Sturmian bounds for H₈⁷⁺ as a piece of the triangular lattice

Nuclei 1–8, each of charge 1, are fixed in the xy plane at (0,0), (0,2), (1,1), (2,2), (4,2), (5,1), (6,0) and (6,2), with x in units of 0.5 and y in units of 0.5√3. An electron in ℝ³, at distances r₁, …, r₈ from them, has H = −½Δ − 1/r₁ − … − 1/r₈ in atomic units. We enclose its ground energy E.

Bounds are rounded outwards (lower ones down, upper ones up), and the ratios Mv/v up for E's lower bound and down for its upper one. Gaps and percentages of −E come from the printed bounds.

The point group C₂v makes the sites within {1,7}, {2,8}, {3,6} and {4,5} equivalent. The table gives the distances Rᵢⱼ, the potential of the other charges Zⱼ, and ⟨H⟩ (rounded up) in each nucleus's own 1s orbital. Distances, overlaps and matrices are shown rounded, but used unrounded.
site | to 1 | to 2 | to 3 | to 4 | to 5 | to 6 | to 7 | to 8 | Σ Zⱼ/Rᵢⱼ | 1s energy
1 | 0 | 1.73 | 1 | 2 | 2.65 | 2.65 | 3 | 3.46 | 3.46 | −3.58
2 | 1.73 | 0 | 1 | 1 | 2 | 2.65 | 3.46 | 3 | 4.08 | −3.94
3 | 1 | 1 | 0 | 1 | 1.73 | 2 | 2.65 | 2.65 | 4.83 | −4.43
4 | 2 | 1 | 1 | 0 | 1 | 1.73 | 2.65 | 2 | 4.96 | −4.53
Site 4 gives E ≤ −4.53, and merging all 8 units of charge gives E ≥ −32.

In the inner product of −½Δ + k²/2, k/rᵢ = Σₙ Pᵢₙ/n, where Pᵢₙ projects on the n² Sturmians of shell n about site i (hydrogen orbitals, all with exponent k). So H ≥ −k²/2 exactly when K = Σ ZᵢPᵢₙ/n is at most k (Birman–Schwinger). Past shell N, replacing 1/n by 1/(N+1) raises K and gives a lower bound on E, while replacing it by 0 gives an upper bound. As Σₙ Pᵢₙ = 1, either leaves a finite matrix.

For N = 1, K ≤ 4 + ½Σ ZᵢPᵢ₁, and that sum's nonzero eigenvalues are those of Mᵢⱼ = S(Rᵢⱼ)Zⱼ, with the overlap S(R) = (1+kR)e^(−kR). For a positive v, the top one lies between the least and greatest (Mv)ᵢ/vᵢ (Collatz–Wielandt). At k = 4.6, S(1) = 0.056, S(1.73) = 0.0031, S(2) = 0.0010 and the rest are under 0.0005. Here are M, with its columns summed over equivalent sites, and a v:
M | 1,7 | 2,8 | 3,6 | 4,5 | v | Mv/v
1 | 1.000 | 0.003 | 0.056 | 0.001 | 1 | 1.061
2 | 0.003 | 1.000 | 0.056 | 0.057 | 1 | 1.117
3 | 0.056 | 0.056 | 1.001 | 0.059 | 1 | 1.174
4 | 0.001 | 0.057 | 0.059 | 1.056 | 1 | 1.175
So K ≤ 4 + 1.175/2 ≤ 4.6, and E ≥ −10.58.
For the upper bound, K ≥ Σ ZᵢPᵢ₁. At k = 2.1, S(1) = 0.380, S(1.73) = 0.122, S(2) = 0.078, S(2.65) = 0.025, S(3) = 0.013 and S(3.46) = 0.0057. Here are M, with its columns summed over equivalent sites, and a v:
M | 1,7 | 2,8 | 3,6 | 4,5 | v | Mv/v
1 | 1.013 | 0.128 | 0.405 | 0.103 | 2 | 2.591
2 | 0.128 | 1.013 | 0.405 | 0.458 | 4 | 2.269
3 | 0.405 | 0.405 | 1.078 | 0.502 | 5 | 2.165
4 | 0.103 | 0.458 | 0.502 | 1.380 | 6 | 2.137
So K reaches 2.137 ≥ 2.1, and E ≤ −2.205.

More shells, with k tuned, give these bounds in interval arithmetic. Only functions invariant under C₂v are needed, as the ground state is positive.
N | functions | tail 8/(N+1) | lower | upper | gap/(−E) | time
1 | 4 | 4 | −10.5 | −2.3 | 150% | 20 ms
2 | 16 | 8/3 | −6.73 | −3.49 | 59% | 20 ms
3 | 40 | 2 | −5.84 | −4.40 | 26% | 20 ms
4 | 80 | 8/5 | −5.59 | −4.97 | 11% | 20 ms
6 | 224 | 8/7 | −5.49 | −5.38 | 2.0% | 60 ms
8 | 480 | 8/9 | −5.469 | −5.441 | 0.51% | 0.2 s
12 | 1456 | 8/13 | −5.4636 | −5.4568 | 0.12% | 2.1 s
13 | 1820 | 4/7 | −5.4631 | −5.4576 | 0.10% | 3.3 s
From N = 8 to 13 the gap falls like N^−3.4. The upper bound passes site 4's −4.53 by N = 4. An uncertified Ritz calculation in 380 Gaussians gives −5.4609.

A cut only misprices the weight beyond it. Here, uncertified, are the N = 13 trial state's weights ⟨Pᵢₙ⟩ in percent, the Gaussians' ⟨1/rᵢ⟩ = −∂E/∂Zᵢ, and the same derivative of the N = 2 lower bound.
site | n=1 | 2 | 3 | 4 | 5 | 6 | n>6 | ⟨1/rᵢ⟩ | at N=2
1 | 1.4 | 7.0 | 18.5 | 26.4 | 22.6 | 13.3 | 10.8 | 0.523 | 1.02
2 | 7.3 | 20.1 | 27.3 | 20.0 | 12.5 | 7.3 | 5.5 | 0.729 | 1.27
3 | 17.6 | 26.9 | 25.5 | 16.9 | 8.4 | 2.5 | 2.2 | 0.938 | 1.40
4 | 29.7 | 35.0 | 22.1 | 9.0 | 2.8 | 0.6 | 0.8 | 1.17 | 1.57
So ⟨−½Δ⟩ ≈ −5.461 + 2×0.523 + 2×0.729 + 2×0.938 + 2×1.17 ≈ 1.3. Cutting only some sites from 8 shells to 2 drops the lower bound from −5.469 to −5.926 for {1,7} (8.4% of −E), −5.725 for {2,8} (4.7%), −5.629 for {3,6} (2.9%) and −5.542 for {4,5} (1.3%).

Changing the charge of {4,5}, at N = 8:
charge | E
0.25 | [−3.991, −3.966]
0.5 | [−4.427, −4.404]
0.75 | [−4.917, −4.892]
1 | [−5.469, −5.441]
1.25 | [−6.092, −6.052]
1.5 | [−6.784, −6.726]
E is concave in it, with slope −2⟨1/r₄⟩. So the chords from 1 to 0.75 and 1.25 prove 1.0 ≤ ⟨1/r₄⟩ ≤ 1.31.